Glauber dynamics of a lattice gas on the centred square lattice

Every site of the centred square lattice (each corner site has 4 axial bonds and 4 diagonal bonds; each centre site has 4 diagonal bonds) has a particle (●) or none (○). A configuration's weight has a factor 1/2 per axial bond with both ends occupied, 0 per diagonal bond with both ends occupied, 1/8 per particle on corner sites and 1/3 per particle on centre sites. At rate 1 each site is redrawn given the rest. Bound the generator's least nonzero decay rate Δ, for all large periodic systems whose sides are multiples of 6 cells.

All bounds and ranges are rounded outwards (lower limits down, upper ones up). The percentage width comes from the printed bounds.

Dobrushin's bound. A one-site difference between two coupled copies heals at rate 1. It spreads to a neighbour no faster than its influence, the total variation by which it changes that neighbour's law. So Δ ≥ 1 − Σ influence. Throughout, outside neighbours are treated as independent, even if shared or adjacent, which only adds cases. A site's law, as one neighbour (the partner) changes, with one row for each value of its odds:
other neighbours | odds ●:○ without the partner | P(●) if the partner is ●, ○ | influence
corner site, axial bond:
axial ●●●, diagonal ●●●● | 0:1 | 0, 0 | 0
axial ●●●, diagonal ○○○○ | 1:64 | 1/129, 1/65 | 64/8385
axial ●●○, diagonal ○○○○ | 1:32 | 1/65, 1/33 | 32/2145
axial ●○○, diagonal ○○○○ | 1:16 | 1/33, 1/17 | 16/561
axial ○○○, diagonal ○○○○ | 1:8 | 1/17, 1/9 | 8/153
corner site, diagonal bond (largest only):
axial ●●●●, diagonal ○○○ | 1:128 | 0, 1/129 | 1/129
axial ●●●○, diagonal ○○○ | 1:64 | 0, 1/65 | 1/65
axial ●●○○, diagonal ○○○ | 1:32 | 0, 1/33 | 1/33
axial ●○○○, diagonal ○○○ | 1:16 | 0, 1/17 | 1/17
axial ○○○○, diagonal ○○○ | 1:8 | 0, 1/9 | 1/9
centre site, diagonal bond:
diagonal ●●● | 0:1 | 0, 0 | 0
diagonal ○○○ | 1:3 | 0, 1/4 | 1/4
Here weighting corner and centre sites 7:4 multiplies each term by the neighbour's weight over the site's, and 1 − max(4·8/153 + (16/7)·1/4, 7·1/9) gives Δ ≥ 0.219.

Pairs. Minus the generator is a sum H of projectors hₓ = 1 − (conditional average over site x), which commute unless adjacent, so H² ≥ H + Σ{h,h′} over bonds. Also {h,h′} ≥ −c(th + h′/t) for any t > 0, with c the two sites' maximal correlation given the rest. The largest distinct values:
bond | their odds without each other | joint weights | c²
axial | 1:32, 1:8 | [[1,16], [64,512]] | 512²/(17·576·65·528) = 256/328185
axial | 1:16, 1:16 | [[1,32], [32,512]] | 512²/(33·544·33·544) = 256/314721
axial | 1:16, 1:8 | [[1,16], [32,256]] | 256²/(17·288·33·272) = 128/85833
axial | 1:8, 1:8 | [[1,16], [16,128]] | 128²/(17·144·17·144) = 64/23409
diagonal | 1:64, 1:3 | [[0,3], [64,192]] | 192²/(3·256·64·195) = 1/260
diagonal | 1:32, 1:3 | [[0,3], [32,96]] | 96²/(3·128·32·99) = 1/132
diagonal | 1:16, 1:3 | [[0,3], [16,48]] | 48²/(3·64·16·51) = 1/68
diagonal | 1:8, 1:3 | [[0,3], [8,24]] | 24²/(3·32·8·27) = 1/36
So c ≤ 8/153 on axial bonds and 1/6 on diagonal bonds. Then weighting corner and centre sites 7:6 multiplies each term by the neighbour's weight over the site's, and 1 − max(4·8/153 + (24/7)·1/6, (14/3)·1/6) gives Δ ≥ 0.219.

The coefficient of h may depend on the other sites, which h leaves alone. An exact check shows {h,h′} + ah + a′h′ ≥ 0 with these a, listed by the site's odds without its partner, for partner ●, ○ (a dash where h vanishes):
corner site, axial bond: 1:64 → 0.173, 0.007; 1:32 → 0.215, 0.012; 1:16 → 0.274, 0.021; 1:8 → 0.353, 0.033
corner site, diagonal bond: 1:128 → –, 0.011; 1:64 → –, 0.021; 1:32 → –, 0.042; 1:16 → –, 0.081; 1:8 → –, 0.152
centre site, diagonal bond: 1:3 → –, 0.184
Over its bonds, a site's a add up to 4·0.173 + 4·0.011 = 0.736 amid axial ●●●●, diagonal ○○○○ (corner); 0.007 + 3·0.215 + 4·0.021 = 0.736 amid axial ●●●○, diagonal ○○○○ (corner); 2·0.012 + 2·0.274 + 4·0.042 = 0.74 amid axial ●●○○, diagonal ○○○○ (corner); 3·0.021 + 0.353 + 4·0.081 = 0.74 amid axial ●○○○, diagonal ○○○○ (corner); 4·0.033 + 4·0.152 = 0.74 amid axial ○○○○, diagonal ○○○○ (corner); 4·0.184 = 0.736 amid diagonal ○○○○ (centre). The largest possible sum is 0.74, so Δ ≥ 0.26.

Clusters. A semidefinite program shares the products in H² among the bonds and the connected sets of k sites, so that each set's Σb{h,h′} + Σah is ≥ 0 for every boundary. Then Δ ≥ 1 − Σa, summed over the sets that contain a site.
k | shapes | boundary cases | Δ ≥ (each a constant) | Δ ≥ (each a depends on the neighbours) | unknowns in the latter | seconds
2 | 2 | 25 | 0.220 | 0.265 | 14 | 0.04
3 | 5 | 220 | 0.476 | 0.485 | 80 | 0.2
4 | 14 | 1764 | 0.541 | 0.549 | 305 | 5
Without the positive products of non-neighbours, k = 4 gives 0.466.

Upper bound. Δ ≤ ⟨H²⟩/⟨H⟩ for any test function. Take Σεₓuₓ, with u = 1, 0 on ●, ○ and ε changing sign across diagonal bonds only, of size 2:1 on corner and centre sites. With dₓ = hₓuₓ, the ratio is 1 + 2Σ_bonds Re(ε*ε′)⟨dd′⟩/Σ_sites |ε|²⟨d²⟩. Each average lies between its extremes over all boundary conditions of a surrounding patch:
patch | ⟨d²⟩ corner | ⟨d²⟩ centre | ⟨dd′⟩ axial | ⟨dd′⟩ diagonal | Δ ≤
14 sites (0.08 s) | 0.0331 to 0.0377 | 0.142 to 0.181 | 0.00098 to 0.00305 | 0.00668 to 0.00917 | 0.825
20 sites (0.9 s) | 0.0331 to 0.0372 | 0.152 to 0.167 | 0.00098 to 0.00114 | 0.00693 to 0.0084 | 0.707
Per cell, the last is 1 + (16·0.00114 − 16·0.00693)/(4·0.0372 + 0.167). So 0.549 ≤ Δ ≤ 0.707, a width of 22% of the upper bound.